Bottom of the lowest band, from local energies, in a tetragonal lattice with space group P4₂/nnm

A particle in the infinite continuum has H = −∇² + V, where

V = 0.4 C₁ + 0.5 C₂
C₁ = sin x sin z − sin y sin z
C₂ = cos x cos y cos z

The coordinates are the phases bᵢ·r of the cell's reciprocal basis, so ∇² = ∂x² + ∂y² + 0.25∂z², with energies in units of ħ²b₁²/2m. Reciprocal vectors G = (h, j, l) have integer entries, and |G|² = h² + j² + 0.25l². Bound the least energy E₀, which is measured from V's mean.

Bounds are rounded outwards (lower ones down, upper ones up). Percentages come from the printed numbers.

Term by term V ≥ −(0.4×2 + 0.5×1) = −1.3, and subdividing the cell proves V ≥ v = −0.801. To improve on E₀ ≥ −0.801, write H = (∇ + ∇S)†·(∇ + ∇S) + ε, with S real and periodic. Here ε = V + ∇²S − |∇S|² is the local energy of exp(−S). The first term is nonnegative and annihilates exp(−S), so min ε ≤ E₀ ≤ max ε (Barta).

Build S from C₁ and C₂. Each symmetrized wave C below has −∇²C = tC, so its coefficient in ∇Cᵢ·∇Cⱼ is that in CᵢCⱼ times (tᵢ + tⱼ − t)/2.

wave | t | size at most
C₁ | 1.25 | 2
C₂ | 2.25 | 1
C₃ = cos 2z | 1 | 1
C₄ = sin x sin y | 2 | 1
C₅ = sin x sin y cos 2z | 3 | 1
C₆ = cos 2x + cos 2y | 4 | 2
C₇ = cos 2x cos 2z + cos 2y cos 2z | 5 | 2
C₈ = sin 2x cos y sin 2z − cos x sin 2y sin 2z | 6 | 2
C₉ = cos 2x cos 2y | 8 | 1
C₁₀ = cos 2x cos 2y cos 2z | 9 | 1

C₁² = 1/2 − (1/2) C₃ − C₄ + C₅ − (1/4) C₆ + (1/4) C₇, so |∇C₁|² = 5/8 − (3/8) C₃ − (1/4) C₄ − (1/4) C₅ + (3/16) C₆ − (5/16) C₇
C₁C₂ = (1/4) C₈, so ∇C₁·∇C₂ = −(5/16) C₈
C₂² = 1/8 + (1/8) C₃ + (1/8) C₆ + (1/8) C₇ + (1/8) C₉ + (1/8) C₁₀, so |∇C₂|² = 9/32 + (7/32) C₃ + (1/32) C₆ − (1/32) C₇ − (7/32) C₉ − (9/32) C₁₀

For S = s₁C₁ + s₂C₂, ε has mean −0.625 s₁² − 0.28125 s₂², and its terms include C₁ times 0.4 − 1.25 s₁ and C₂ times 0.5 − 2.25 s₂.

The coefficients 0.32 and 2/9 would make ∇²S cancel V. Tuned for a term-by-term estimate, S = 0.32 C₁ + 0.22 C₂ gives
ε = −0.0776125 + 0.005 C₂ + 0.0278125 C₃ + 0.0256 C₄ + 0.0256 C₅ − 0.0207125 C₆ + 0.0335125 C₇ + 0.044 C₈ + 0.0105875 C₉ + 0.0136125 C₁₀.
The waves add up to at most 0.30467 in size, so E₀ ≥ −0.3823.

Tuned for the true minimum, S = 0.27 C₁ + 0.18 C₂ gives
ε = −0.054675 + 0.0625 C₁ + 0.095 C₂ + 0.02025 C₃ + 0.018225 C₄ + 0.018225 C₅ − 0.01468125 C₆ + 0.02379375 C₇ + 0.030375 C₈ + 0.0070875 C₉ + 0.0091125 C₁₀.
At (0, 0, π/2), ε ≈ −0.1539, and subdivision proves −0.1782 ≤ ε ≤ 0.126 everywhere.

Since min ε is concave in S, it can be maximized numerically, and then proved by subdivision. The listed waves join S in order of their terms' sizes in the last ε above. The shortfall is measured from the upper end of −0.077783 ≤ E₀ ≤ −0.077782, which Ritz's method and a Schur complement give in 679 fully symmetric functions (the ground state is positive, so it has that symmetry).

waves in S | rounded coefficients of C₁, C₂ | E₀ ≥ | relative shortfall | time
C₁ and C₂ | 0.27, 0.18 | −0.1782 | 129% | 93 ms
+ C₇, C₈ | 0.31, 0.21 | −0.1162 | 49% | 0.2 s
+ C₃, C₄, C₆ | 0.31, 0.21 | −0.0986 | 27% | 1.8 s
+ C₅, C₉, C₁₀ | 0.31, 0.21 | −0.0902 | 16% | 0.4 s
+ 10 more from the previous row's ε | 0.32, 0.22 | −0.0801 | 3.0% | 0.9 s
+ 20 more from the previous row's ε | 0.32, 0.22 | −0.07818 | 0.51% | 1.9 s

Second-order perturbation theory gives −0.4²×(1/2)/1.25 − 0.5²×(1/8)/2.25 ≈ −0.07789, which is provably too low, by about 0.14% of |E₀|.

Scale V by λ, and compare the first row's bound and relative shortfall with those of the Schur complement on the 5 functions of least t, which lowers λV among the rest to a floor proved afresh for each λ. Barta's bounds use the unrounded coefficients.

λ | E₀ at most | floor of λV | rounded coefficients in S | Barta | Schur
0.25 | −0.00486795 | −0.201 | 0.078, 0.054 | −0.01333 (174%) | −0.00486822 (0.0055%)
1 | −0.077782 | −0.801 | 0.27, 0.18 | −0.1782 (129%) | −0.07807 (0.37%)
4 | −1.10 | −3.21 | 0.71, 0.42 | −1.53 (39%) | −1.33 (21%)
16 | −8.24 | −12.9 | 1.6, 0.85 | −8.92 (8.3%) | −11.86 (44%)

Barta's bound is the higher only at λ = 16.